Ground state of a quantum tree with five Dirichlet ends

The wires are BC, DE, AO, BO, CO of length 1; AB, CD, AO, DO of length 3. On each, the Hamiltonian is −d²/dx². At an end marked O, ψ = 0. At the vertices A to E, ψ is continuous and its outgoing slopes add up to zero. Bound the lowest level λ₁.

Bounds are rounded outwards (lower ones down, upper ones up), and the tabulated energies are rounded up. Gaps come from the printed bounds.

The total length is 17, and cutting DE would isolate a part from O, so rearrangement onto an interval with one free end gives λ₁ ≥ π²/1156 ≥ 0.00853.

The torsion function w solves −w″ = 1. Its vertex values, named after the vertices, obey Σ(own − neighbour's)/ℓ = Σℓ/2, summed over a vertex's wires, of lengths ℓ:

10A − 2B = 21
−2A + 14B − 6C = 15
−6B + 14C − 2D = 15
−2C + 10D − 6E = 21
−2D + 2E = 1

So (A, B, C, D, E) = (945, 1029, 1206, 2715, 2891)/352.

wire | ℓ | w, with x from the first end | maximum | ∫w | ∫w²
AB | 3 | 945/352 + 139x/88 − x²/2 | 3.932 at x = 139/88 | 10.662 | 38.24
BC | 1 | 1029/352 + 353x/352 − x²/2 | 3.426 at C | 3.258 | 10.64
CD | 3 | 603/176 + 1031x/352 − x²/2 | 7.716 at x = 1031/352 | 18.959 | 124.74
DE | 1 | 2715/352 + x − x²/2 | 8.213 at E | 8.046 | 64.77
AO | 1 | 945/352 − 769x/352 − x²/2 | 2.685 at A | 1.426 | 2.63
AO | 3 | 945/352 + 213x/352 − x²/2 | 2.868 at x = 213/352 | 6.277 | 15.27
BO | 1 | 1029/352 − 853x/352 − x²/2 | 2.923 at B | 1.545 | 3.10
CO | 1 | 603/176 − 515x/176 − x²/2 | 3.426 at C | 1.796 | 4.21
DO | 3 | 2715/352 − 377x/352 − x²/2 | 7.713 at D | 13.820 | 78.87

For a positive function, the least value of −w″/w is a lower bound (Barta), so λ₁ ≥ 1/max w ≥ 0.1217. As a trial state, w gives λ₁ ≤ ∫w/∫w² ≈ 65.79/342.5, at most 0.1921.

Grounding one more vertex (ψ = 0 there) gives a lowest level of at most λ₂. The new torsion function peaks at 8.103 for A, 98/13 for B, 13/2 for C, 3.573 for D and 3.691 for E. With D grounded it has A = 495/193, B = 897/386, C = 399/193, E = 1/2 and peaks on AB, so Barta gives λ₂ ≥ 0.279.

With more digits, the energy of w is 65.78883/342.4776 ≈ 0.192097, and its variance is 17/342.4776 − 0.192097² ≈ 0.012737. Temple's bound is 0.192097 − 0.012737/(0.279 − 0.192097), so λ₁ ≥ 0.0455, no better than Barta's 0.1217. Each further step solves −v″ = w and replaces w by v. The table gives its energy and variance, and Temple's bound both with λ₂ ≥ 0.279 and with λ₂ ≥ 0.395, which an exact count of levels proves.

step | upper | variance | lower, with 0.279 | with 0.395 | smaller gap/upper | time so far
1 | 0.1921 | 0.012737 | 0.0455 | 0.1293 | 33% | <1 ms
2 | 0.16916 | 0.001125 | 0.1589 | 0.1641 | 3.0% | 1 ms
3 | 0.16518 | 0.000194 | 0.16347 | 0.16433 | 0.51% | 2 ms
4 | 0.164482 | 3.4×10⁻⁵ | 0.16418 | 0.16433 | 0.092% | 4 ms